Temple's inequality by Wick ordering in two dimensions

(a) A particle in two dimensions has H = −∇² + V with V = x⁴/2 + x²y²/10 + y⁴/2 + x² (ħ²/2m = 1). E₀ is its lowest energy. Enclose E₀ from the mean and variance of H in a Gaussian.
(b) As in (a), with V = x⁴/2 + x²y²/4 + y⁴/2 + x².
(c) As in (a), with V = x⁴/2 + x²y²/2 + y⁴/2 + x².

Bounds are rounded outwards (lower ones down, upper ones up), and energy variances are rounded up. Gaps and percentages come from the rounded numbers as printed.

(a) The ground state is unchanged by every reversal of coordinates that keeps V; let E₁ be the next such level. With V₀ = 9x²/4 + 9y²/4,
  V − V₀ = (1/2)(x² + y²/10 − 5/4)² + (99/200)(y² − 425/198)² − 2425/792
V₀'s first such excited state is the one that grows as x² times its Gaussian, at 3/2 + 3/2 + 3 + 3 = 9, so E₁ ≥ 9 − 2425/792 > 59/10 = ρ. If E₁ ≥ ρ, then (H − E₀)(H − ρ) ≥ 0, so a state of mean energy η < ρ and variance σ² gives Temple's bounds η − σ²/(ρ − η) ≤ E₀ ≤ η.

If a Gaussian φ² gives x the variance α, the Wick powers :x²: = x² − α, :x³: = x³ − 3αx and :x⁴: = x⁴ − 6αx² + 3α² are orthogonal, with ⟨(:xⁿ:)²⟩ = n!αⁿ. Mixed powers are their products. In them, the constant term of Hφ/φ is η and the rest gives σ².

Take φ = e^(−x² − y²/2), with variances (1/4, 1/2). Then
  Hφ/φ = x⁴/2 + x²y²/10 + y⁴/2 − 3x² − y² + 3
    = (1/2):x⁴: + (1/10):x²y²: + (1/2):y⁴: − (11/5):x²: + (21/40):y²: + 357/160
  σ² = (1/2)²(3/32) + (1/10)²(1/16) + (1/2)²(3/2) + (11/5)²(1/8) + (21/40)²(1/2) ≤ 1.15
with 53% of that from :x²:. So η = 357/160 and E₀ ≥ 357/160 − 1.15/(59/10 − 357/160) > 1.917.

Take φ = e^(−3x²/4 − 5y²/8), with variances (1/3, 2/5). Then
  Hφ/φ = x⁴/2 + x²y²/10 + y⁴/2 − 5x²/4 − 25y²/16 + 11/4
    = (1/2):x⁴: + (1/10):x²y²: + (1/2):y⁴: − (21/100):x²: − (79/240):y²: + 1277/600
  σ² = (1/2)²(8/27) + (1/10)²(16/225) + (1/2)²(384/625) + (21/100)²(2/9) + (79/240)²(8/25) ≤ 0.273
with 56% of that from :y⁴:. So η = 1277/600 and E₀ ≥ 1277/600 − 0.273/(59/10 − 1277/600) > 2.055.

So 2.055 ≤ E₀ ≤ 2.129, a gap of 3.5% of the zero-point energy. Numerically (uncertified) E₀ ≈ 2.0994. On the same scale the lower bounds 1.917 and 2.055 miss it by 8.7% and 2.1%, and the upper bounds 2.232 and 2.129 by 6.3% and 1.4%.

(b) With V₀ = 9x²/4 + 9y²/4,
  V − V₀ = (1/2)(x² + y²/4 − 5/4)² + (15/32)(y² − 31/15)² − 167/60
V₀'s first such excited state is the one that grows as x² times its Gaussian, at 3/2 + 3/2 + 3 + 3 = 9, so E₁ ≥ 9 − 167/60 > 31/5 = ρ.

Take φ = e^(−x² − y²/2), with variances (1/4, 1/2). Then
  Hφ/φ = x⁴/2 + x²y²/4 + y⁴/2 − 3x² − y² + 3
    = (1/2):x⁴: + (1/4):x²y²: + (1/2):y⁴: − (17/8):x²: + (9/16):y²: + 9/4
  σ² = (1/2)²(3/32) + (1/4)²(1/16) + (1/2)²(3/2) + (17/8)²(1/8) + (9/16)²(1/2) ≤ 1.13
with 50% of that from :x²:. So η = 9/4 and E₀ ≥ 9/4 − 1.13/(31/5 − 9/4) = 3103/1580 > 1.963.

Take φ = e^(−3x²/4 − 5y²/8), with variances (1/3, 2/5). Then
  Hφ/φ = x⁴/2 + x²y²/4 + y⁴/2 − 5x²/4 − 25y²/16 + 11/4
    = (1/2):x⁴: + (1/4):x²y²: + (1/2):y⁴: − (3/20):x²: − (67/240):y²: + 1289/600
  σ² = (1/2)²(8/27) + (1/4)²(16/225) + (1/2)²(384/625) + (3/20)²(2/9) + (67/240)²(8/25) ≤ 0.263
with 58% of that from :y⁴:. So η = 1289/600 and E₀ ≥ 1289/600 − 0.263/(31/5 − 1289/600) > 2.083.

So 2.083 ≤ E₀ ≤ 2.149, a gap of 3.1% of the zero-point energy. Numerically (uncertified) E₀ ≈ 2.1226. On the same scale the lower bounds 1.963 and 2.083 miss it by 7.5% and 1.9%, and the upper bounds 2.250 and 2.149 by 6.0% and 1.2%.

(c) With V₀ = 9x²/4 + 9y²/4,
  V − V₀ = (1/2)(x² + y²/2 − 5/4)² + (3/8)(y² − 13/6)² − 61/24
V₀'s first such excited state is the one that grows as x² times its Gaussian, at 3/2 + 3/2 + 3 + 3 = 9, so E₁ ≥ 9 − 61/24 > 32/5 = ρ.

Take φ = e^(−x² − y²/2), with variances (1/4, 1/2). Then
  Hφ/φ = x⁴/2 + x²y²/2 + y⁴/2 − 3x² − y² + 3
    = (1/2):x⁴: + (1/2):x²y²: + (1/2):y⁴: − 2:x²: + (5/8):y²: + 73/32
  σ² = (1/2)²(3/32) + (1/2)²(1/16) + (1/2)²(3/2) + 2²(1/8) + (5/8)²(1/2) ≤ 1.11
with 45% of that from :x²:. So η = 73/32 and E₀ ≥ 73/32 − 1.11/(32/5 − 73/32) > 2.011.

Take φ = e^(−3x²/4 − 5y²/8), with variances (1/3, 2/5). Then
  Hφ/φ = x⁴/2 + x²y²/2 + y⁴/2 − 5x²/4 − 25y²/16 + 11/4
    = (1/2):x⁴: + (1/2):x²y²: + (1/2):y⁴: − (1/20):x²: − (47/240):y²: + 1309/600
  σ² = (1/2)²(8/27) + (1/2)²(16/225) + (1/2)²(384/625) + (1/20)²(2/9) + (47/240)²(8/25) ≤ 0.259
with 59% of that from :y⁴:. So η = 1309/600 and E₀ ≥ 1309/600 − 0.259/(32/5 − 1309/600) > 2.120.

So 2.120 ≤ E₀ ≤ 2.182, a gap of 2.9% of the zero-point energy. Numerically (uncertified) E₀ ≈ 2.1592. On the same scale the lower bounds 2.011 and 2.120 miss it by 6.9% and 1.8%, and the upper bounds 2.282 and 2.182 by 5.7% and 1.1%.